12 repelling beads joined by 11 springs into a tree

Classical beads a to l move in a plane. Each of the springs ab, bc, bl, cd, de, ef, eg, eh, ei, ej, ek has the energy r²/2, and each of the 66 pairs of beads adds 1/r, r being their distance. Springs can cross. Enclose the lowest energy E₀.

Bounds are rounded outwards (lower ones down, upper ones up), the best c down, and energies in other dimensions up. Unless stated otherwise, gaps come from the printed bounds, and shares of the gap are rounded so that they add up.

For any w > 0, 1/r ≥ m(w) − wr²/2 with m = (3/2)w^(1/3), and equality at w = 1/r³. Giving each pair a weight w leaves Σ m(w) plus a quadratic form in the positions, with the matrix Ω = L − L(w), where L is the springs' graph Laplacian and L(w) that of the weights. So Ω ⪰ 0 proves E₀ ≥ Σ m(w).

Equal weights. The degrees are 1, 3, 2, 2, 7, 1, 1, 1, 1, 1, 1, 1, and det(λ − L) = λ(λ − 1)⁷(λ⁴ − 15λ³ + 68λ² − 98λ + 12). Its lowest nonzero root, 0.1347, must cover the eigenvalue 12w of L(w), so w = 0.01122 (rounded down) and E₀ ≥ 22.16.

Paths. There are 11, 26, 9, 8, 12 pairs at graph distances D = 1, 2, 3, 4, 5. Try w = c/D³. By Cauchy–Schwarz a pair's r² is at most D times the sum of r² along a shortest path, so it loads each spring there by c/D², shared equally among such paths. The loads, divided by c, are
de: 1 + 7/4 + 7/9 + 8/16 + 12/25 = 4.5078
cd: 1 + 2/4 + 9/9 + 8/16 + 12/25 = 3.48
bc: 1 + 3/4 + 3/9 + 8/16 + 12/25 = 3.0633
ef eg eh ei ej ek: 1 + 6/4 + 1/9 + 1/16 + 2/25 = 2.7536
ab bl: 1 + 2/4 + 1/9 + 1/16 + 6/25 = 1.9136
Loads up to 1 keep Ω ⪰ 0, so c ≈ 0.2218. The unrounded c gives m ≈ 0.9080, 0.4540, 0.3027, 0.2270, 0.1816 and E₀ ≥ 28.51. Testing Ω directly allows c = 0.3239, for 32.34.

Free weights. E is convex in the Gram matrix of the beads, so its minimum in 11 dimensions is easy to find, and its unrounded distances give the best w, here rounded down.
pairs | D | r | w | m | r in 2D
ab bl | 1 | 1.222 | 0.548 | 1.2275 | 1.22
bc | 1 | 1.515 | 0.287 | 0.9894 | 1.52
cd | 1 | 1.588 | 0.249 | 0.9437 | 1.61
de | 1 | 1.939 | 0.137 | 0.7733 | 2.14
ef eg eh ei ej ek | 1 | 1.446 | 0.33 | 1.0366 | 1.28–1.55
ac cl | 2 | 2.510 | 0.0632 | 0.5975 | 2.51
al | 2 | 1.794 | 0.173 | 0.8358 | 1.79
bd | 2 | 3.103 | 0.0334 | 0.4831 | 3.13
ce | 2 | 3.527 | 0.0227 | 0.4247 | 3.75
df dg dh di dj dk | 2 | 2.701 | 0.0507 | 0.5552 | 1.68–3.59
fg fh fi fj fk gh gi gj gk hi hj hk ij ik jk | 2 | 2.165 | 0.0985 | 0.6927 | 1.28–3.00
ad dl | 3 | 4.034 | 0.0152 | 0.3716 | 4.06
be | 3 | 5.042 | 0.0078 | 0.2975 | 5.27
cf cg ch ci cj ck | 3 | 4.142 | 0.014 | 0.3615 | 3.12–5.18
ae el | 4 | 5.940 | 0.00477 | 0.2525 | 6.17
bf bg bh bi bj bk | 4 | 5.592 | 0.00571 | 0.2681 | 4.58–6.69
af ag ah ai aj ak fl gl hl il jl kl | 5 | 6.461 | 0.0037 | 0.2320 | 5.31–7.64
Ω has the diagonal 0.174, 1.542, 1.231, 1.246, 4.843, 0.1, 0.1, 0.1, 0.1, 0.1, 0.1, 0.174, and exact elimination finds only the positive pivots 0.174, 0.365, 0.383, 0.139, 0.444, 0.001, 0.001, 0.0009, 0.0008, 0.0007, 0.0003. So E₀ ≥ 36.14. Weights of 14 digits (0.02 s) give 36.16, and with the best of 150 descents in 2D,
36.16 ≤ E₀ ≤ 37.84.

Relative to the upper bound, the gap is 41% with equal weights, 25% with paths, 15% with the best c and 4.4% with free weights. The relaxed optimum spans 7 dimensions (numerically), with Σx² = 78.0, 2.34, 2.34, 2.34, 2.34, 2.34, 1.61 along its principal axes. The trial has Σx² = 88.3, 8.92. Of the gap, from unrounded values, 0.8% is the quadratic form Ω, and the tangents lose 99.2%, led by the rows of fg (64.5%), df (20.0%) and cf (5.7%). The best energies found in 1D (46.72) and in 3D (36.69) obey the same bound.